Density-matrix bounds for HSF as the orbital space grows

The model geometry is Cs, with these bond lengths in Å: S–F 1.64; S–H 1.36. Angle: H–S–F 96°. H(M) is the Coulomb Hamiltonian of 10 electrons in the 5 highest filled orbitals of restricted Hartree–Fock/cc-pVTZ and the first M − 5 of their MP2 natural virtual orbitals, with 8 inner orbitals (7 a′, 1 a″) kept full. This finite model is defined by its integrals in double precision, and its lower bounds say nothing about the continuum.

Orbitals (Cs labels; main atomic weights; outer means beyond the valence shells):
1 (a′): in-plane π(S–F); F 2p 70%, S 3p 19%
2 (a″): F 2pπ
3 (a′): σ(S–F); F 2p 73%, S 3p 14%
4 (a′): in-plane π*(S–F); S 3p 50%, H 1s 18%, F 2p 17%
5 (a″): S 3pπ
6 (a′): σ*(S–F); S 3p 57%, F 2p 18%, non-valence 17%
7 (a′): partly outer
8 (a″): outer F p
9 (a′): outer
10 (a″), 11 (a′): outer S d

E(M) is its lowest singlet eigenvalue, in millihartree (mEh) from the Hartree–Fock determinant Φ, at −497.5650 hartree. How tight are the lower bounds at M = 6, 7, 8, 9, 10 and 11, and does a bound for one space hold in the next?

Energy bounds are rounded outwards (lower ones down, upper ones up), and the tabulated MP2, CCSD and CCSD(T) energies towards E. The gaps and percentages that follow come from the printed numbers, and are rounded up where marked ≤.

⟨H⟩ is linear in the one- and two-electron density matrices (the moments), so its minimum under conditions that every state obeys is a lower bound, here certified in interval arithmetic. The minimizing moments are called the optimum. With annihilators a, occupations n = a†a and their total N, ⟨B†B⟩ ≥ 0 for any linear combination B of monomials aa (D), a†a† (Q) or a†a (G). For aaa (T1) or a†aa (T2), the three-electron terms cancel in ⟨B†B + BB†⟩ ≥ 0. The moments are spin-invariant, and obey the sum rules ⟨X(N − 10)⟩ = ⟨XS_z⟩ = 0 for X = 1 or a†a.

The MP2 occupations of orbitals 6 to 11 are 0.030, 0.021, 0.018, 0.016, 0.013, 0.0077. Full CI gives the trial states Ψ, which are numerically exact.
M | determinants | totally symmetric singlet functions | distinct moments | E ≤
6 | C(6,5)² = 36 | 13 | 204 | −18.1490
7 | C(7,5)² = 441 | 106 | 365 | −35.1079
8 | C(8,5)² = 3,136 | 606 | 583 | −66.3694
9 | C(9,5)² = 15,876 | 2,688 | 918 | −96.917
10 | C(10,5)² = 63,504 | 9,772 | 1,358 | −116.16
11 | C(11,5)² = 213,444 | 30,632 | 1,969 | −132.05

Lower bounds, each with its gap over the correlation energy −E(M) and its seconds (– was not run):
M | DQ | DQG | DQG+T1 | DQG+T1+T2
6 | −18.1491 (≤ 0.00056%, 0.05) | −18.1491 (≤ 0.00056%, 0.1) | −18.1491 (≤ 0.00056%, 0.2) | −18.1491 (≤ 0.00056%, 0.7)
7 | −86.3 (146%, 0.1) | −36.454 (3.8%, 0.2) | −36.097 (2.8%, 0.5) | −35.1317 (0.068%, 2.8)
8 | −348 (424%, 0.3) | −72.73 (9.6%, 0.6) | −70.03 (5.5%, 1.5) | −66.5451 (0.26%, 8.6)
9 | −700 (622%, 0.5) | −110.20 (14%, 1.0) | −102.37 (5.6%, 2.5) | −97.237 (0.33%, 24)
10 | −1053 (807%, 1.5) | −135.28 (16%, 2.3) | −123.74 (6.5%, 6.0) | –
11 | −1379 (944%, 3.8) | −156.0 (18%, 5.6) | −143.49 (8.7%, 15) | –
At M = 6 there are only two holes, for which Q is exact.

At M = 7 (moments are uncertified), the DQG optimum violates T2, for example on orbitals 1 [in-plane π(S–F)], 3 [σ(S–F)], 4 [in-plane π*(S–F)], 6 [σ*(S–F)] and 7 [partly outer]. Take B₁ = a†₇↓a₆↑a₄↑, B₂ = a†₇↓a₆↑a₁↑, B₃ = a†₆↓a₇↑a₃↑ and B₄ = a†₇↓a₆↑a₃↑, with {B₁†, B₃} = {B₂†, B₃} = 0 (braces are anticommutators).
rounded mean of | Ψ | DQG
{B₁†, B₁} = n₄↑n₆↑(1−n₇↓) + (1−n₄↑)(1−n₆↑)n₇↓ = n₇↓ + n₄↑n₆↑ − n₄↑n₇↓ − n₆↑n₇↓ | 0.01217 | 0.01108
{B₂†, B₂} = n₁↑n₆↑(1−n₇↓) + (1−n₁↑)(1−n₆↑)n₇↓ | 0.00894 | 0.00848
{B₃†, B₃} = n₃↑(1−n₆↓)n₇↑ + (1−n₃↑)n₆↓(1−n₇↑) | 0.00945 | 0.00800
{B₄†, B₄} = n₃↑n₆↑(1−n₇↓) + (1−n₃↑)(1−n₆↑)n₇↓ | 0.00602 | 0.00557
{B₁†, B₂} = [n₆↑(1−n₇↓) − (1−n₆↑)n₇↓]a†₄↑a₁↑ = (n₆↑ − n₇↓)a†₄↑a₁↑ | −0.00347 | −0.00293
{B₁†, B₄} = [n₆↑(1−n₇↓) − (1−n₆↑)n₇↓]a†₄↑a₃↑ = (n₆↑ − n₇↓)a†₄↑a₃↑ | 0.00372 | 0.00362
{B₂†, B₄} = [n₆↑(1−n₇↓) − (1−n₆↑)n₇↓]a†₁↑a₃↑ = (n₆↑ − n₇↓)a†₁↑a₃↑ | 0.00407 | 0.00417
{B₃†, B₄} = −[n₃↑ + (1−n₃↑)]a†₇↑a†₇↓a₆↓a₆↑ = −a†₇↑a†₇↓a₆↓a₆↑ | −0.00203 | −0.00373
For B = B₁ + B₂ − B₃ − 2B₄, the last column gives ⟨B†B + BB†⟩ = 0.01108 + 0.00848 + 0.00800 + 4×0.00557 − 2×0.00293 − 4×0.00362 − 4×0.00417 − 4×0.00373 = −0.00210, against 0.00842 in Ψ. Alone, this 4×4 block gives E ≥ −36.442, closing 0.9% of the gap.

At M = 8, the DQG optimum violates T1, for example on orbitals 2 [F 2pπ], 5 [S 3pπ] and 8 [outer F p]. Take B₁ = a₅↑a₂↓a₂↑ and B₂ = a₈↓a₈↑a₅↑.
rounded mean of | Ψ | DQG
{B₁†, B₁} = n₂↑n₂↓n₅↑ + (1−n₂↑)(1−n₂↓)(1−n₅↑) = 1 − n₂↑ − n₂↓ − n₅↑ + n₂↑n₂↓ + n₂↑n₅↑ + n₂↓n₅↑ | 0.9876 | 0.9895
{B₂†, B₂} = n₅↑n₈↑n₈↓ + (1−n₅↑)(1−n₈↑)(1−n₈↓) | 0.0036 | 0.0024
{B₁†, B₂} = [n₅↑ + (1−n₅↑)]a†₂↑a†₂↓a₈↓a₈↑ = a†₂↑a†₂↓a₈↓a₈↑ | −0.0435 | −0.0559
In the last column the cross term's size exceeds the Cauchy–Schwarz limit √(0.9895×0.0024) = 0.0487. For B = B₁ + 14B₂, ⟨B†B + BB†⟩ = 0.9895 + 196×0.0024 − 28×0.0559 = −0.1053, against 0.4752 in Ψ. Alone, this 2×2 block gives E ≥ −72.71, closing 0.3% of the gap.

At M = 8, the DQG optimum violates T2, for example on orbitals 2 [F 2pπ], 5 [S 3pπ] and 8 [outer F p]. Take B₁ = a†₈↓a₅↑a₂↑ and B₂ = a†₂↓a₈↑a₅↑.
rounded mean of | Ψ | DQG
{B₁†, B₁} = n₂↑n₅↑(1−n₈↓) + (1−n₂↑)(1−n₅↑)n₈↓ = n₈↓ + n₂↑n₅↑ − n₂↑n₈↓ − n₅↑n₈↓ | 0.9860 | 0.9884
{B₂†, B₂} = (1−n₂↓)n₅↑n₈↑ + n₂↓(1−n₅↑)(1−n₈↑) | 0.0034 | 0.0024
{B₁†, B₂} = [n₅↑ + (1−n₅↑)]a†₂↑a†₂↓a₈↓a₈↑ = a†₂↑a†₂↓a₈↓a₈↑ | −0.0435 | −0.0559
In the last column the cross term's size exceeds the Cauchy–Schwarz limit √(0.9884×0.0024) = 0.0487. For B = B₁ + 14B₂, ⟨B†B + BB†⟩ = 0.9884 + 196×0.0024 − 28×0.0559 = −0.1064, against 0.4344 in Ψ. Alone, this 2×2 block gives E ≥ −72.71, closing 0.3% of the gap.

At M = 10, the DQG optimum violates T1, for example on orbitals 2 [F 2pπ], 5 [S 3pπ] and 8 [outer F p]. For B = a₈↑a₅↑a₂↑, {B†, B} = n₂↑n₅↑n₈↑ + (1−n₂↑)(1−n₅↑)(1−n₈↑) = 1 − n₂↑ − n₅↑ − n₈↑ + n₂↑n₅↑ + n₂↑n₈↑ + n₅↑n₈↑ has the mean 0.0004 in Ψ, but −0.0012 in that optimum. Alone, this inequality gives E ≥ −135.20, closing 0.4% of the gap.

The best bounds enclose the fall in E at each step. The last two columns name the first trial state that lies below the smaller space's lower bound.
step | at least | at most | undercuts DQG | undercuts DQ
6 → 7 | −18.1491 − (−35.1079) = 16.9588 | −18.1490 − (−35.1317) = 16.9827 | M = 7 | M = 7
7 → 8 | −35.1317 − (−66.3694) = 31.2377 | −35.1079 − (−66.5451) = 31.4372 | M = 8 | M = 9
8 → 9 | −66.5451 − (−96.917) = 30.3719 | −66.3694 − (−97.237) = 30.8676 | M = 9 | none here
9 → 10 | −97.237 − (−116.16) = 18.923 | −96.917 − (−123.74) = 26.823 | M = 10 | none here
10 → 11 | −123.74 − (−132.05) = 8.31 | −116.16 − (−143.49) = 27.33 | none here | none here
So a bound does not carry over: the best one for M = 6, 7, 8, 9 or 10 is provably false in the next space.

Floating-point approximations, and the side of E(M) on which the bounds put them:
M | MP2 | CCSD | CCSD(T)
6 | −12.6 above | −18.1491 undecided | −18.1491 undecided
7 | −27.5 above | −34.53 above | −35.014 above
8 | −60.6 above | −65.05 above | −66.342 above
9 | −90.7 above | −95.74 above | −96.720 above
10 | −107.4 above | −114.84 above | −115.90 above
11 | −119.7 above | −130.64 above | −131.69 above
With all 65 virtual orbitals, MP2 gives −274.4.